Is there a gap in a qubit chain with the move 011 ↔ 100?

Each site of an infinite chain has the states |0⟩, |1⟩, and H = Σhᵢ, where hᵢ acts on 3 consecutive sites as P₁ + P₂, with orthogonal projectors on
P₁: |011⟩ − 3|100⟩
P₂: |110⟩
Bound Δ, the infimum of the positive spectrum over all finite defects and domain walls between zero-energy states.

All bounds are rounded outwards (lower ones down, upper ones up). The percentage width comes from the printed bounds, as does the percentage after “at least”, which is rounded down.

Up to period 3, the repeating patterns on which no term acts are 0, 1 and 01.

Upper bounds. H maps a finite defect in such patterns only to other shapes and positions of it, and any positive level among these is at least Δ (z is the Bloch phase per step, tried at ±1). A search of hundreds of defects for low levels gave these examples:
- …0101 1 000… only hops, in steps of 2. On it 10H = 20 − 3z − 3z⁻¹. At z = 1 this is 7/5.
- …111 0101… cannot move. On it H = 1.
- …1010 0 111… only hops, in steps of 2. On it 10H = 10 − 3z − 3z⁻¹. At z = 1 this is 2/5.
- …000 10 111… reaches more than 1000 shapes. Keeping 3, 10, 40, 200, 1000 of them, always adding the narrowest neighbour (widths up to 5, 12, 42, 202, 1002), and minimizing ⟨H²⟩/⟨H⟩, which ignores zero modes, gives Δ ≤ 0.0946, 0.0525194, 0.0525185, 0.0525185, 0.0525185.

On 4 sites, h₁+h₂ splits the strings on which it acts into connected classes:
0011 0100 (and 1 more with this spectrum): [[1,−3], [−3,9]]/10, eigenvalues 0, 1
0110 1000: [[11,−3], [−3,9]]/10, characteristic polynomial 10x² − 20x + 9, eigenvalues (10 − √10)/10, (10 + √10)/10
1011 1100: [[1,−3], [−3,19]]/10, characteristic polynomial 10x² − 20x + 1, eigenvalues (10 − 3√10)/10, (10 + 3√10)/10
1101 (and 1 more with this spectrum): 1

On 5 sites, h₁+h₂+h₃ has these classes:
00011 00100 (and 1 more with this spectrum): [[1,−3], [−3,9]]/10, eigenvalues 0, 1
00110 01000 (and 2 more with this spectrum): [[11,−3], [−3,9]]/10, characteristic polynomial 10x² − 20x + 9, eigenvalues (10 − √10)/10, (10 + √10)/10
01011 01100 10000: [[1,−3,0], [−3,20,−3], [0,−3,9]]/10, characteristic polynomial 100x³ − 300x² + 191x − 9, eigenvalues 0.0512, 0.830, 2.12
01111 10011 10100: [[1,−3,0], [−3,10,−3], [0,−3,9]]/10, eigenvalues 0, 7/10, 13/10
10110 11000 (and 1 more with this spectrum): [[11,−3], [−3,19]]/10, eigenvalues 1, 2
10111 11001: [[1,−3], [−3,19]]/10, characteristic polynomial 10x² − 20x + 1, eigenvalues (10 − 3√10)/10, (10 + 3√10)/10
11010 (and 2 more with this spectrum): 1

Lower bounds. Let εₘ be the least nonzero level of m consecutive terms with open ends. Terms more than 2 apart commute, so their products are ≥ 0, and ‖h‖ ≤ 1. Squaring the block and adding its translates, as Knabe did, then gives Δ ≥ (mεₘ − 2²)/(m − 2), which no length below makes positive. More flexibly, a semidefinite program makes Σᵢⱼhᵢhⱼ/(m − |i − j|) − γΣhᵢ/m + Y⊗1 − 1⊗Y ≥ 0 on the block, where Y acts on the excited states of m − 1 terms, within each class of strings that they connect. Over all translates Y cancels and only distant products are missing, so H² ≥ γH and Δ ≥ γ.
m | largest matrix | εₘ ≥ | in the class of | unknowns in Y | γ | seconds
3 | 3 | 0.0511 | 01011 | 10 | none | 0.03
4 | 4 | 0.0511 | 001011 | 32 | 0.0443 | 0.1
5 | 5 | 0.0511 | 0001011 | 88 | 0.0508 | 0.3
6 | 6 | 0.0511 | 00001011 | 225 | 0.05232 | 0.6
7 | 8 | 0.0511 | 000001011 | 556 | 0.052481 | 1
8 | 10 | 0.0511 | 0000001011 | 1354 | 0.0525161 | 4
9 | 13 | 0.0511 | 00000001011 | – | not run | 0.6

What mattered at m = 8. Each version of that inequality is limited by a worst block state (uncertified), whose products at distance 0, 1, … add up to about the best γ, in units of its energy. With Y = 0 it has ≈0, ≈0, ≈0, ≈0, 1, 2, 46, 51% of its energy on successive terms, whereas Y forces equal shares.
version | % of its energy in the leading parts of h | products by distance | γ
Y = 0 | P₁: 53, P₂: 47 | 1.000, −1.021, −0.072, ≈0, ≈0, ≈0, ≈0, ≈0 | none
no products beyond distance 2 | P₁: 57, P₂: 43 | 1.0000, −0.8547, −0.1410 | 0.00430
full | P₁: 52, P₂: 48 | 1.0000, −0.9273, −0.0456, 0.0242, 0.0006, 0.0006, ≈0, ≈0 | 0.0525161

So 0.0525161 ≤ Δ ≤ 0.0525185, a width of 0.0046% of the upper bound. The level ε₉ ≤ 0.0512, with ≈0, ≈0, ≈0, ≈0, ≈0, ≈0, 25, 50, 25% of its energy on successive terms (averaged over its degenerate states), lies at least 2.5% below Δ: the ends put it inside the bulk gap.